Free energy of the lattice gas on the square lattice with two types of bond

The infinite square lattice has a site at each integer (x,y). Sites that differ by (1,0) share a bond of type 1, and those that differ by (0,1) share a bond of type 2. Each site holds n = 0 or 1 particles. The Boltzmann weight has a factor 5^(nᵢnⱼ) for each bond of type 1, (1/8)^(nᵢnⱼ) for each bond of type 2 and 2^nᵢ for each site. Bound κ = lim Z^(1/N), where Z sums these weights on a rectangle of N sites with free boundaries. The free energy per site is −kT ln κ.

Bounds are rounded outwards (lower ones down, upper ones up), and the gaps between them come from the printed numbers.

Let λₙ and μₙ be the growth factors of Z per row on an open strip and on a cylinder, with rows of n sites along y. Building Z column by column instead uses a matrix S that is symmetric, because the weights are mirror symmetric. Rayleigh's principle for S, with half of a strip as trial vector, gives κ^(n−m) ≥ λₙ/λₘ for odd m < n, and tr Sⁿ gives κⁿ ≤ μₙ for even n (Calkin–Wilf).

Each growth factor is the top eigenvalue of a transfer matrix T. Rows equivalent under spatial symmetry form one class. Entry (i, j) sums the weights of all rows of class j that can follow one of class i.

Strip of 1, on 0, 1: T = [1 2; 1 10], so λ₁ = (11 + √89)/2 ≈ 10.217.
Strip of 2, on 00, 01, 11: 2T = [2 8 1; 2 24 5; 2 40 25] has the characteristic factor x³ − 51x² + 480x − 512, so λ₂ ≈ 19.521.
Cylinder of 2, joined both ways round, on 00, 01, 11: 16T = [16 64 1; 16 192 5; 16 320 25] maps (10, 29, 52) to (2068, 5988, 10740), so 5988/29 ≤ 16μ₂ ≤ 2068/10. Numerically, μ₂ ≈ 12.906.
Strip of 3, on 000, 001, 010, 011, 101, 111: 8T = [8 32 16 8 32 1; 8 96 16 24 160 5; 8 32 80 40 32 5; 8 96 80 120 160 25; 8 160 16 40 800 25; 8 160 80 200 800 125] maps (7, 31, 10, 40, 139, 166) to (6142, 27222, 8726, 35022, 122126, 145766), so 8726/10 ≤ 8λ₃ ≤ 122126/139. Numerically, λ₃ ≈ 109.81.
Cylinder of 3, on 000, 001, 011, 111: 64T = [64 384 96 1; 64 896 352 5; 64 1408 1120 25; 64 1920 2400 125] maps (9, 25, 59, 115) to (15955, 44319, 104731, 204551), so 44319/25 ≤ 64μ₃ ≤ 204551/115. Numerically, μ₃ ≈ 27.722.
Strip of 4, on 0000, 0001, 0010, 0011, 0101, 0110, 0111, 1001, 1011, 1111: 32T = [32 128 128 32 256 16 8 128 64 1; 32 384 128 96 768 16 24 640 320 5; 32 128 384 96 768 80 40 128 192 5; 32 384 384 416 1280 80 120 640 960 25; 32 384 384 160 3328 80 120 640 960 25; 32 128 640 160 1280 400 200 128 320 25; 32 384 640 480 3840 400 600 640 1600 125; 32 640 128 160 1280 16 40 3200 1600 25; 32 640 384 480 3840 80 200 3200 4800 125; 32 640 640 800 6400 400 1000 3200 8000 625] maps (2, 8, 5, 16, 21, 9, 32, 30, 66, 110) to (16190, 63222, 39734, 128462, 167374, 71438, 256006, 241038, 529094, 883934), so 63222/8 ≤ 32λ₄ ≤ 16190/2. Numerically, λ₄ ≈ 250.28.
Cylinder of 4, on 0000, 0001, 0011, 0101, 0111, 1111: 256T = [256 2048 512 2048 128 1; 256 4096 1536 6144 512 5; 256 6144 4608 10240 1920 25; 256 6144 2560 26624 1920 25; 256 8192 7680 30720 6400 125; 256 10240 12800 51200 16000 625] maps (7, 20, 39, 74, 106, 194) to (228034, 653514, 1270514, 2403058, 3441082, 6311842), so 3441082/106 ≤ 256μ₄ ≤ 653514/20. Numerically, μ₄ ≈ 126.91.

Each eigenvalue lies between a Rayleigh quotient and the largest ratio (Tv)ᵢ/vᵢ of a positive vector (Collatz–Wielandt), and what follows uses those enclosures unrounded, or the exact values. The table skips some odd n, takes the best m, and gives the least gap so far in ln κ over the estimated entropy, Δ ≈ 0.26 per site.
n | m | κ ≥ | κ ≤ | gap/Δ | time
2 | 1 | 1.9106 | 3.5925 | 243% | <0.01 s
3 | 1 | 3.2784 | – | 35% | <0.01 s
4 | 1 | 2.9042 | 3.3565 | 9.1% | <0.01 s
5 | 3 | 3.2877 | – | 8.0% | <0.01 s
6 | 1 | 3.1036 | 3.3185 | 3.6% | <0.01 s
8 | 1 | 3.1780 | 3.3061 | 2.1% | <0.01 s
10 | 1 | 3.2142 | 3.3005 | 1.5% | <0.01 s
12 | 1 | 3.2348 | 3.2976 | 1.2% | 0.03 s
14 | 1 | 3.2476 | 3.2959 | 0.96% | 0.1 s
15 | 13 | 3.2918 | – | 0.48% | 0.09 s
16 | 1 | 3.2563 | 3.2948 | 0.35% | 0.5 s

Parity matters here: λ₃/λ₂ = 5.625 exceeds κ and μ₃^(1/3) = 3.027 is below κ. The trial vector may also weight the states 0, 1 along each side of the strip: (3, 2) lifts √(λ₃/λ₁) from 3.2784 to 3.2892, and (5, 3) lifts √(λ₅/λ₃) from 3.2877 to 3.2913. Strips and cylinders with rows along x give 3.285 ≤ κ ≤ 3.298 up to n = 10.

Altogether 3.2918 ≤ κ ≤ 3.2948, so 1.19143 ≤ ln κ ≤ 1.19235. With all weights raised to the powers 1 ∓ 0.1, μ₁₆ gives κ ≤ 3.0229 and κ ≤ 3.6391. As ln κ is convex in that power, chords to κ ≥ 3.2918 bound its slope, the mean log weight per site: 0.85 ≤ ⟨ln w⟩ ≤ 1.01. So the entropy has 0.18 ≤ ln κ − ⟨ln w⟩ ≤ 0.35.